A gap from dropping squares of the density: one C–N π bond and two unpaired electrons of triplet cyanocarbene with its C2–C3 bond stretched to 3.20 Å

Triplet cyanocarbene (C₂HN, SMILES N#C[CH], with its heavy atoms numbered from the left), with its C2–C3 bond stretched from 1.27 to 3.20 Å. It lies along z. Bond lengths in Å: N–C2 1.20. We keep 4 electrons in 4 atom-centred combinations of ROHF/cc-pVDZ orbitals of the triplet, and freeze the other 16. They are 1 = px(N), 2 = px(C2), 3 = px(C3), 4 = py(C3).
H = Σ h_pq E_pq + ½ Σ (pq|rs) (E_pq E_rs − δ_qr E_ps), where E_pq = a†_p↑ a_q↑ + a†_p↓ a_q↓. It is defined by these rounded integrals, in millihartree, with h_pq = h_qp and (pq|rs) = (qp|rs) = (rs|pq). Any others are small, and are set to zero.
h11 = −1106, h22 = −1060, h33 = −1256, h44 = −1256, h12 = −178, h13 = 2, h23 = −4
(11|11) = 741, (11|22) = 374, (11|33) = 118, (11|44) = 118, (22|22) = 626, (22|33) = 159, (22|44) = 159, (33|33) = 586, (33|44) = 527, (44|44) = 585
(12|12) = 7, (34|34) = 29
(11|12) = −11, (11|23) = −1, (22|12) = −6, (22|23) = −2, (33|12) = −2, (33|13) = 1, (33|23) = −1, (44|12) = −2, (44|13) = 1, (44|23) = −1

The aim is a proved window on the lowest triplet level of one symmetry, with a gap that comes from an operator below H whose levels can be written down. The exact low levels and their states were computed first, by diagonalization. No proof relies on them, but they were used to pose the problem, and help to choose the symmetry, where to start, which bounds to try or keep and when to stop. A ket such as |uduu⟩ is the normalized, spin-adapted configuration with those occupations n1, n2, …, where u and d are single electrons that raise and lower the running spin by ½ (Condon–Shortley phases, creators in orbital order). Numbers are shown rounded, so 0.00 need not be exactly zero, and bounds are rounded outwards. Any number whose inputs aren't all shown comes from unrounded values, and a list of the lowest or largest may stop within a tie.

Setting up
Every term of H conserves the parity of n4. E₁ ≤ E₂ ≤ … are the levels of H on the 9 triplet configurations of 4 electrons with n4 odd.
Measure energies from ⟨uduu|H|uduu⟩ = h11 + h22 + h33 + h44 + (11|22) + (11|33) + (11|44) + (22|33) + (22|44) + (33|44) + (12|12) − (34|34) = −1106 − 1060 − 1256 − 1256 + 374 + 118 + 118 + 159 + 159 + 527 + 7 − 29 = −3245. The mean field of |uduu⟩, F_pq = h_pq + Σ_r n_r [(pq|rr) − ½(pr|rq)], has F11 = −129, F22 = −58.5, F33 = −173.5, F44 = −174 and F12 = −190.5, with the rest at most 7.5 in size.
The lowest diagonal energies:
  |uduu⟩ at 0
  ⟨uudu|H|uudu⟩ = −2(12|12) + ⅔(34|34) = −2·7 + ⅔·29 = 5.3
  ⟨uuud|H|uuud⟩ = −2(12|12) + (4/3)(34|34) = −2·7 + (4/3)·29 = 24.7
  |20uu⟩ at 232

A trial state for E₁
Let ψ be the normalized lowest state in a trial space of selected configurations, with the mean μ (an upper bound), the residual r = (H − μ)ψ and the variance σ² = |r|². Select |uduu⟩. Then μ = 0.0 and σ² = 145000. Adding a configuration f, with residual r and Δ = H_ff − μ, should lower μ by the second-order gain √(Δ²/4 + r²) − Δ/2 ≈ r²/Δ. Each addition cancels its share of σ², but brings new residuals.
Candidates to add:
  |20uu⟩ (px(C2) → px(N)): r = −273, Δ = 232, gain 181, share 51%
  |02uu⟩ (px(N) → px(C2)): r = −266, Δ = 373, gain 138, share 49%
Add both. Then μ = −259.9 and σ² = 61.8. If the first level is E and the second is at least β > μ, then ⟨(H − E)(H − β)⟩ ≥ 0 gives Temple's bound E ≥ μ − σ²/(β − μ), whose last term is the loss.

Dropping every square
For any occupations ν, put ρ_pp = n_p − ν_p and, for p < q, ρ_pq = E_pq + E_qp. With a and b running over these pairs, H = c + Σ u_a ρ_a + W, where W = ½ Σ (a|b) ρ_a ρ_b and u_pq = h_pq + Σ_r [ν_r (pq|rr) − ½(pr|rq)]. Any part of W with a positive definite matrix is a sum of squares and can be dropped, as in Onsager's argument.
Take ν from |uduu⟩, so that u_pq = F_pq + ½ Σ_r (ν_r − 1)(pr|rq):
  u11 = −129, u22 = −58.5, u33 = −173.5, u44 = −174, u12 = −190.5, u13 = 3.5, u23 = −7.5
There W has the mean ½ Σ (pq|pq)⟨ρ_pq²⟩ = 14, so c = −14. The rounded matrix (a|b) is positive definite, by an exact check, once 0.5 is added to each (pq|pq) with p < q. As ρ_pq² ≤ 4, this shows that W ≥ −½·0.5·4·6 = −6. That leaves the one-electron operator 515 + Σ u_pq E_pq. Rotating the orbitals within each symmetry to diagonalize u turns its diagonal into −173.7, 100.2, −287.5 and −174.0. The lowest fillings in this sector:
  1021, one triplet: 515 − 173.7 − 2·287.5 − 174.0 = −407.7
  2011, one triplet: −407.7 − 173.7 + 287.5 = −293.9
  0121, one triplet: −407.7 + 173.7 + 100.2 = −133.8
So E₁ ≥ −408 and E₂ ≥ −294. With β = −294, which isn't above μ, there's no bound yet.

Keeping squares within bonds
To keep more, split the orbitals into pieces, and keep back from W some squares within single pieces. Borrow ½ε ρ_pq² for each pair across pieces, with ε the least whole number that makes the rest positive definite given Σ ρ_pp = 0. For such a pair u ρ_pq − ½ε ρ_pq² ≥ −(|u| + ε) m, where m can be n_p + n_q, 2 or 4 − n_p − n_q, and we take these for ν_p + ν_q below, at and above 2. What remains is a sum of independent pieces, whose levels add.
The pieces are (1,2), orbital 3 and orbital 4. With nothing kept, ε = 1 and level 2 is β = −320, with one electron in (1,2) and two electrons in orbital 4. Each round scans a grid of multiples for each square, and a grid of changes to all of them at once. Each row is the best of one scan.
Changing these multiples of squares, with any others as they were (a negative one is borrowed):
  75(ρ22 − ρ11)²: ε = 1, β = −245
  150(ρ11 + ρ22)²: ε = 1, β = −170
  10ρ33²: ε = 1, β = −320
  10ρ44²: ε = 1, β = −319
  60(ρ22 − ρ11)², 25(ρ11 + ρ22)², 25ρ33² and 25ρ44²: ε = 1, β = −210
Keep 150(ρ11 + ρ22)². Level 2 then has one electron in (1,2) and two electrons in orbital 4.
Changing these multiples of squares:
  70(ρ22 − ρ11)²: ε = 1, β = −100
  100(ρ11 + ρ22)²: ε = 1, β = −220
  10ρ33²: ε = 1, β = −170
  10ρ44²: ε = 1, β = −169
  60(ρ22 − ρ11)², 175(ρ11 + ρ22)², 25ρ33² and 25ρ44²: ε = 1, β = −60
Keep 60(ρ22 − ρ11)², 175(ρ11 + ρ22)², 25ρ33² and 25ρ44². Level 2 then has one electron in (1,2) and two electrons in orbital 4.
Changing these multiples of squares:
  70(ρ22 − ρ11)²: ε = 1, β = −50
  150(ρ11 + ρ22)²: ε = 1, β = −85
  10ρ33²: ε = 1, β = −74
  10ρ44²: ε = 1, β = −75
Keep 70(ρ22 − ρ11)². Level 2 then has one electron in (1,2) and two electrons in orbital 4. Another round finds nothing worth keeping.
Keeping 70(ρ22 − ρ11)² + 175(ρ11 + ρ22)² + 25ρ33² + 25ρ44², an exact check allows ε = 1. The pairs across pieces take c to −46 and the u_pp to −129, −58.5, −173.5 and −174. Each piece's levels, for 0, 1, 2, … electrons:
  (1,2): 887.5; 145, 532; singlets −269, 271, 558 and triplet 0; −42, 345; 512.5
  orbital 3: 198.5; 0; −148.5
  orbital 4: 199; 0; −149
The lowest sums that can be a triplet:
  nothing excited: −46 − 268.9 + 0 + 0 = −314.9
  one electron in (1,2) and two electrons in orbital 4: −46 + 145 + 0 − 149 = −50.0
  one electron in (1,2) and two electrons in orbital 3: −46 + 145 − 148.5 + 0 = −49.5
So E₁ ≥ −315 and E₂ ≥ −50. With β = −50, E₁ ≥ −259.9109 − 61.8/210 = −260.206.
Keeping the Coulomb terms was also tried, but no try beats the β = −423 of a diagonal bound without them (computed), so it isn't used. Treating the lowest few configurations exactly was also tried, and gives β = −178 in the best try (computed), so it isn't used.

Improving the trial state for E₁
Candidates to add:
  |2u0u⟩ (px(C3) → px(N)): r = −0.45·7 − 0.82·2.1 = −4.9, Δ = 854, gain 0.028, share 39%
  |u20u⟩ (px(C3) → px(C2)): r = 0.824·5.657 + 0.3411·3 = 5.685, Δ = 826, gain 0.039, share 52%
  |u02u⟩ (px(C2) → px(C3)): r = 0.824·4.95 − 0.452·4 = 2.27, Δ = 596, gain 0.0086, share 8%
Add |2u0u⟩ and |u20u⟩, the best two of these for the window. Then μ = −259.9988 and σ² = 5.31. So E₁ ≥ −259.99878 − 5.31/210 = −260.0241.

Result
So E₁ lies in [−260.0241, −259.9987], a window of 0.0254. Diagonalization gives E₁ = −260.00916 and E₂ = −14 (computed).
Temple's loss with each β, for the states with σ² = 61.8 and 5.31:
  no squares kept, β = −294: no bound
  squares within bonds, β = −50: 0.29 and 0.025
  the exact E₂, β = −14: 0.25 and 0.022

A second case: 6 electrons in 5 orbitals of triplet cyanocarbene with its N–C2 bond stretched to 1.70 Å

Triplet cyanocarbene (C₂HN, SMILES N#C[CH], with its heavy atoms numbered from the left), with its N–C2 bond stretched from 1.20 to 1.70 Å. It lies along z. Bond lengths in Å: C2–C3 1.27. We keep 6 electrons in 5 localized ROHF/cc-pVDZ orbitals of the triplet, and freeze the other 14. Filled in the mean field: 1 = s(N), 2 = πy(C2–C3). Half filled: 3 = px(N), 4 = py(N). Empty: 5 = πy*(C2–C3).
Now H has these integrals:
h11 = −3242, h22 = −1762, h33 = −2812, h44 = −2806, h55 = −1466, h24 = −187, h25 = −186, h45 = 139
(11|11) = 731, (11|22) = 212, (11|33) = 658, (11|44) = 658, (11|55) = 225, (22|22) = 460, (22|33) = 233, (22|44) = 237, (22|55) = 470, (33|33) = 687, (33|44) = 619, (33|55) = 246, (44|44) = 687, (44|55) = 250, (55|55) = 507
(12|12) = 2, (13|13) = 125, (14|14) = 125, (15|15) = 3, (23|23) = 1, (24|24) = 15, (25|25) = 133, (34|34) = 34, (35|35) = 1, (45|45) = 14
(11|24) = 59, (11|25) = 41, (11|45) = −65, (22|24) = −33, (22|25) = 8, (22|45) = 21, (33|24) = 54, (33|25) = 44, (33|45) = −55, (44|24) = 62, (44|25) = 44, (44|45) = −64, (55|24) = −31, (55|25) = 8, (55|45) = 23
(12|14) = 13, (12|15) = −2, (14|15) = −19, (23|34) = 4, (23|35) = −1, (24|25) = 19, (24|45) = −12, (25|45) = −20, (34|35) = −4

The aim is a proved window on the lowest triplet level of one symmetry, with a gap that comes from an operator below H whose levels can be written down. Again the exact levels and states were used to pose the problem, and help to choose the symmetry, where to start, which bounds to try or keep and when to stop.

Setting up
Every term of H conserves the parity of n3 and of n1. E₁ ≤ E₂ ≤ … are the levels of H on the 12 triplet configurations of 6 electrons with n3 odd and n1 even.
Measure energies from ⟨22uu0|H|22uu0⟩ = −9700. The mean field of |22uu0⟩ has F11 = −898, F22 = −418, F33 = −210.5, F44 = −210.5, F55 = 276.5, F24 = −32 and F45 = −34, with the rest at most 0.5 in size.
The lowest diagonal energies:
  |22uu0⟩ at 0
  ⟨2uduu|H|2uduu⟩ = F55 − F22 − (22|55) + 1.5(23|23) + ½(25|25) + ½(34|34) − ½(45|45) = 276.5 + 418 − 470 + 1.5 + ½·133 + ½·34 − ½·14 = 302.5 (πy → πy*)
  ⟨2uudu|H|2uudu⟩ = F55 − F22 − (22|55) − ½(23|23) + (24|24) + (1/6)(25|25) + 1.5(34|34) − ⅓(35|35) + (1/6)(45|45) = 276.5 + 418 − 470 − ½ + 15 + (1/6)·133 + 1.5·34 − ⅓ + (1/6)·14 = 314.2
  ⟨2uu20|H|2uu20⟩ = F44 − F22 + ½(44|44) − (22|44) − ½(23|23) + ½(24|24) + ½(34|34) = −210.5 + 418 + ½·687 − 237 − ½ + ½·15 + ½·34 = 338 (πy → py(N))

A trial state for E₁
Select |22uu0⟩. Then μ = 0.0 and σ² = 19100.
Candidates to add:
  |20uu2⟩ (πy² → πy*²): r = 133, Δ = 742, gain 23, share 93%
Add it. Then μ = −23.1 and σ² = 2670.

Dropping every square
Take ν from |22uu0⟩, so that u_pq = F_pq + ½ Σ_r (ν_r − 1)(pr|rq):
  u11 = −898 + ½(731 + 2 − 3) = −533
  u22 = −418 + ½(2 + 460 − 133) = −253.5
  u33 = −210.5 + ½(125 + 1 − 1) = −148
  u44 = −210.5 + ½(125 + 15 − 14) = −147.5
  u55 = 276.5 + ½(3 + 133 − 507) = 91
  u24 = −32, u25 = −0.5, u45 = −45.5
There W has the mean ½ Σ (pq|pq)⟨ρ_pq²⟩ = ½·125 + ½·125 + 3 + ½ + ½·15 + 133 + ½ + ½·14 = 276.5, so c = −276.5. The rounded matrix (a|b) is positive definite, by an exact check, once 1 is added to each (pq|pq) with p < q. As ρ_pq² ≤ 4, this shows that W ≥ −½·1·4·10 = −20. That leaves the one-electron operator 1572 + Σ u_pq E_pq. Rotating the orbitals within each symmetry to diagonalize u turns its diagonal into −533.0, −262.9, −148.0, −146.6 and 99.5. The lowest fillings in this sector:
  22110, one triplet: 1572 − 2·533.0 − 2·262.9 − 148.0 − 146.6 = −314.4
  21120, one triplet: −314.353 + 262.887 − 146.58 = −198.05
  22101, one triplet: −314.4 + 146.6 + 99.5 = −68.3
So E₁ ≥ −315 and E₂ ≥ −199. With β = −199, which isn't above μ, there's no bound yet.

Keeping the Coulomb terms
For a diagonal bound, keep back C = ½κ Σ (pp|qq) ρ_pp ρ_qq − ½η Σ ρ_pp² from W, and borrow ½ε ρ_pq² for each p < q, with ε large enough that the rest is positive definite given Σ ρ_pp = 0. Since ρ_pq is at most m = 2 − |n_p + n_q − 2| in size, H is at least the diagonal B = c + Σ u_pp ρ_pp + C − Σ |u_pq| m − ½ε Σ m². Scan 21 pairs of κ and η. With β for level 2 of B, these rows have the best pair and some others:
  κ = 0 and η = 0: ε = 1, β = −303
  κ = 0.5 and η = 0: ε = 23.5, β = −410
  κ = 0.8 and η = 0: ε = 95, β = −1407
  κ = 1 and η = 5: ε = 3886, β = −54483.5
  κ = 1 and η = 10: ε = 1919.5, β = −26957.5
  κ = 1 and η = 20: ε = 937.5, β = −13219.5
  κ = 1 and η = 40: ε = 448, β = −6386.5
With κ = 0 and η = 0, an exact check allows ε = 1, and B is lowest in this sector for these occupations:
  22110, one triplet: −276.5 + 0 + 0 − 78.5 − 9 = −364
  21120, one triplet: −276.5 + 106 + 0 − 123.5 − 9 = −303
  22101, one triplet: −276.5 + 238.5 + 0 − 110 − 9 = −157
So E₁ ≥ −364 and E₂ ≥ −303. With β = −303, which isn't above μ, there's no bound yet.

Giving the squares back to the lowest configurations
On |22uu0⟩, |2uu20⟩, |22u0u⟩, |2uuud⟩, |2uudu⟩, |2uduu⟩ and |20u2u⟩, B is −364, −303, −157, −102, −102, −102 and 55, whereas H_ff is 0, 338, 604, 406, 314, 302.5 and 699. On the rest, B ≥ 173. Of four such sets of lowest configurations that were tried, this one best combines a wide gap with a small matrix.
Let i and j run over a model space, and on the span of the other configurations let H be at least a diagonal matrix with entries b_f > e. Completing the square in their amplitudes folds them into the effective Hamiltonian M_ij = H_ij − Σ_f H_if H_fj/(b_f − e) (Löwdin's partitioning). As H − e has no more negative eigenvalues than M − e, and M falls as e rises, level k is at least the lesser of e and M's k-th eigenvalue.
Fold into |22uu0⟩, |2uu20⟩, |22u0u⟩, |2uuud⟩, |2uudu⟩, |2uduu⟩ and |20u2u⟩, with b_f = B_f and e = 145. This e is a round value near the best one, which was found numerically. The largest terms:
  |2uu02⟩: couplings −20, 14, −42, 2.3, −20, −16, −12; H_ff = 985, b_f − e = 29
  |20uu2⟩: couplings 133, −20, −19, 8.1, −12, −4.9, 68; H_ff = 742, b_f − e = 180
  |02u2u⟩: couplings 19, −2, 125, 0, 16, 9.2, 2; H_ff = 1558, b_f − e = 533
  |02uu2⟩: couplings 3, 0, 19, 2.3, 0.82, 1.4, 0; H_ff = 2693, b_f − e = 740
  |0uu22⟩: couplings 0, 3, 0, 22, −16, 0, −2; H_ff = 1941, b_f − e = 891
Then:
  M11 = 0 − 133²/180 − 20²/29 − 19²/533 − … = −113
  M22 = 338 − 14²/29 − 20²/180 − 3²/891 − … = 329
  M33 = 604 − 42²/29 − 125²/533 − 19²/180 − … = 511
  M44 = 406 − 22²/891 − 8.1²/180 − 2.3²/29 − … = 405
  M17 = −19 − 133·68/180 − 20·12/29 − 19·2/533 = −78
M's lower triangle:
  |22uu0⟩: −112.8
  |2uu20⟩: 26, 329
  |22u0u⟩: −19, 7, 511
  |2uuud⟩: −11, −81, −19, 405
  |2uudu⟩: 7, 84, 71, 52, 299
  |2uduu⟩: −2, 24, 30, 109, 10, 293
  |20u2u⟩: −78, −30, 4, 21, −19, −10, 668
Its lowest eigenvalues are −122, 152, 264, 379 and 493. So E₂ ≥ 145. With β = 145, E₁ ≥ −23.12 − 2670/168 = −39.1.
Keeping squares within bonds was also tried, but no square gains enough to keep.

Improving the trial state for E₁
Candidates to add:
  |2uudu⟩: r = 0.985·12.2 + 0.17·12 = 14.1, Δ = 337, gain 0.59, share 7%
  |2uu02⟩ (πy py(N) → πy*²): r = −0.985·20 − 0.171·74 = −32.4, Δ = 1008, gain 1.0, share 39%
  |20u2u⟩ (πy² → py(N) πy*): r = −0.985·19 − 0.1713·68 = −30.4, Δ = 722, gain 1.3, share 35%
  |02u2u⟩ (s(N)² → py(N) πy*): r = 0.985·19 = 18.7, Δ = 1581, gain 0.22, share 13%
Add |2uu02⟩, |20u2u⟩ and |02u2u⟩, the best three of these for the window. Then μ = −25.72 and σ² = 272. So E₁ ≥ −25.716 − 272.2/170.7 = −27.32. Choosing by gain gives μ = −25.979, σ² = 451, E₁ ≥ −28.62.

Result
The states that were shown but not kept give E₁ ≤ −25.97. So E₁ lies in [−27.32, −25.97], a window of 1.35. Diagonalization gives E₁ = −26.619 and E₂ = 164 (computed).
Temple's loss with each β, for the states with σ² = 2670 and 272:
  no squares kept, β = −199: no bound
  Coulomb terms, β = −303: no bound
  folding, β = 145: 16 and 1.6
  the exact E₂, β = 164: 14 and 1.4